A four-state model of the double occupancy of N4 in CH₂CHCHNH, bounded by hand

C₃H₅N is the planar all-trans zigzag CH₂–CH–CH–NH, numbered 1 to 4 in that order. Its chain bonds lie in the yz plane at ±30° to +y, with the even atoms towards +z, and all its angles are 120°, with the zigzag continued by the H on N4. It has C1–C2 = 1.34, C2–C3 = 1.46, C3–N4 = 1.27, C–H = 1.09 and N–H = 1.01 Å. Take the Coulomb Hamiltonian Ĥ of 4 π electrons (26 more are frozen) in 4 orbitals: π₁² π₂² of Hartree–Fock (RHF) in cc-pVDZ, and the 2 virtual π combinations closest to the STO-3G space. A is the double occupancy of N4, n↑n↓ in its atomic π orbital. Atomic orbitals are the valence STO-3G functions, projected on the active orbitals and Löwdin-orthogonalized.

Keep only the RHF determinant Φ and the normalized parts π₂² → π₃² of ĤΦ, π₂ → π₃ of AΦ and π₁ π₂ → π₃ π₄ of ĤΦ. In that order, rounding defines a finite model. With rows separated by semicolons, the energy above Φ's, in 0.01 Eh, is
H = [0, 9, 0, 12; 9, 64, 1, −19; 0, 1, 39, −3; 12, −19, −3, 108],
and A = 0.3363 + 0.01B, with
B = [0, 7, 22, 11; 7, 3, 23, −8; 22, 23, 8, 6; 11, −8, 6, 3].
Enclose ⟨B⟩ in the lowest eigenvector ψ of H, whose eigenvalue is E₀. Bounds are rounded outwards.

The bounds on s² and 2sΔ, and the second proof's energy U, are rounded up before they are used. Widths and the percentage come from the printed numbers.

Without its first row and column, H has Gershgorin discs that start at 64 − 1 − 19 = 44, 39 − 1 − 3 = 35 and 108 − 19 − 3 = 86. By interlacing, its second eigenvalue is at least β = 35. The discs of B give −43 ≤ B ≤ 59. A trial vector with mean energy U and variance σ² is within an angle of ψ whose sine s obeys s² ≤ σ²/(σ² + (β − U)²). If B has mean b and variance Δ² in it, splitting ψ along and across it gives b − 2sΔ − s²(b + 43) ≤ ⟨B⟩ ≤ b + 2sΔ + s²(59 − b).

Φ itself has U = b = 0, σ² = 9² + 12² = 225 and Δ² = 7² + 22² + 11² = 654. So s² ≤ 225/(225 + 35²) ≈ 0.156, 2sΔ ≤ 20.3, and ⟨B⟩ lies in [−28, 30].

First-order perturbation theory gives (1, −9/64, 0/39, −12/108), and 20 times that rounds to v = (20, −3, 0, −2). Then v·v = 413, Hv = (−51, 26, 3, 81) and Bv = (−43, 147, 359, 238), so U = −1260/413 ≈ −3.0508, σ² = 9847/413 − U² ≈ 14.535, b = −1777/413 ≈ −4.303 and Δ² = 208983/413 − b² ≈ 487.5. So s² ≤ 14.535/(14.535 + 38.051²) ≈ 0.00994, 2sΔ ≤ 4.41, and ⟨B⟩ lies in [−9.1, 0.8].

Correcting each entry but the first by its residual over H_ii − U gives (20, −3 − 16.8/67.1, −3/42.1, −2 − 74.9/111.1), and 5 times that rounds to v = (100, −16, 0, −13). Then v·v = 10425, Hv = (−300, 123, 23, 100) and Bv = (−255, 756, 1754, 1189), so U = −33268/10425 ≈ −3.191175, σ² = 115658/10425 − U² ≈ 0.91069, b = −53053/10425 ≈ −5.089 and Δ² = 5126798/10425 − b² ≈ 465.9. So s² ≤ 0.91069/(0.91069 + 38.191²) ≈ 0.000624, 2sΔ ≤ 1.08, and ⟨B⟩ lies in [−6.2, −3.9].

A second proof needs no gap. If H + λB − L is positive, its mean in ψ gives λ⟨B⟩ ≥ L − E₀ ≥ L − U, with U = −3.191 from the last v. Each L is just under the lowest eigenvalue of H + λB, found numerically, at the best of 12 round λ of each sign. For λ = 0.05 and L = −3.508 that matrix is [3.508, 9.35, 1.1, 12.55; 9.35, 67.658, 2.15, −19.4; 1.1, 2.15, 42.908, −2.7; 12.55, −19.4, −2.7, 111.658]. Eliminating from the last row up, exactly but shown rounded, leaves [2.0974, 11.5305, 1.4035; 11.5305, 64.2874, 1.6809; 1.4035, 1.6809, 42.8427], then [2.0514, 11.4754; 11.4754, 64.2214], and finally 2.0514 − 11.4754²/64.2214 ≈ 0.001. All pivots are positive, so ⟨B⟩ ≥ (−3.508 + 3.191)/0.05 = −6.34.

For λ = −0.05 and L = −2.949 that matrix is [2.949, 8.65, −1.1, 11.45; 8.65, 66.799, −0.15, −18.6; −1.1, −0.15, 41.549, −3.3; 11.45, −18.6, −3.3, 110.799]. Eliminating from the last row up, exactly but shown rounded, leaves [1.7658, 10.5721, −0.759; 10.5721, 63.6766, −0.704; −0.759, −0.704, 41.4507], then [1.7519, 10.5592; 10.5592, 63.6646], and finally 1.7519 − 10.5592²/63.6646 ≈ 0.0005. All pivots are positive, so ⟨B⟩ ≤ (−2.949 + 3.191)/(−0.05) = −4.84.

The second proof's interval is 1.5 times narrower than the first proof's best. Together they put ⟨B⟩ in [−6.2, −4.84], and this model's ⟨A⟩ in [0.2743, 0.2879]. Diagonalization (uncertified) gives E₀ = −3.205, a second eigenvalue of 38.9 against β = 35, and ⟨B⟩ = −5.601, of whose size the width is 24%. With all ¹A′ states of these orbitals, ⟨A⟩ would be 0.222; the bounds cover neither the truncation nor the rounding.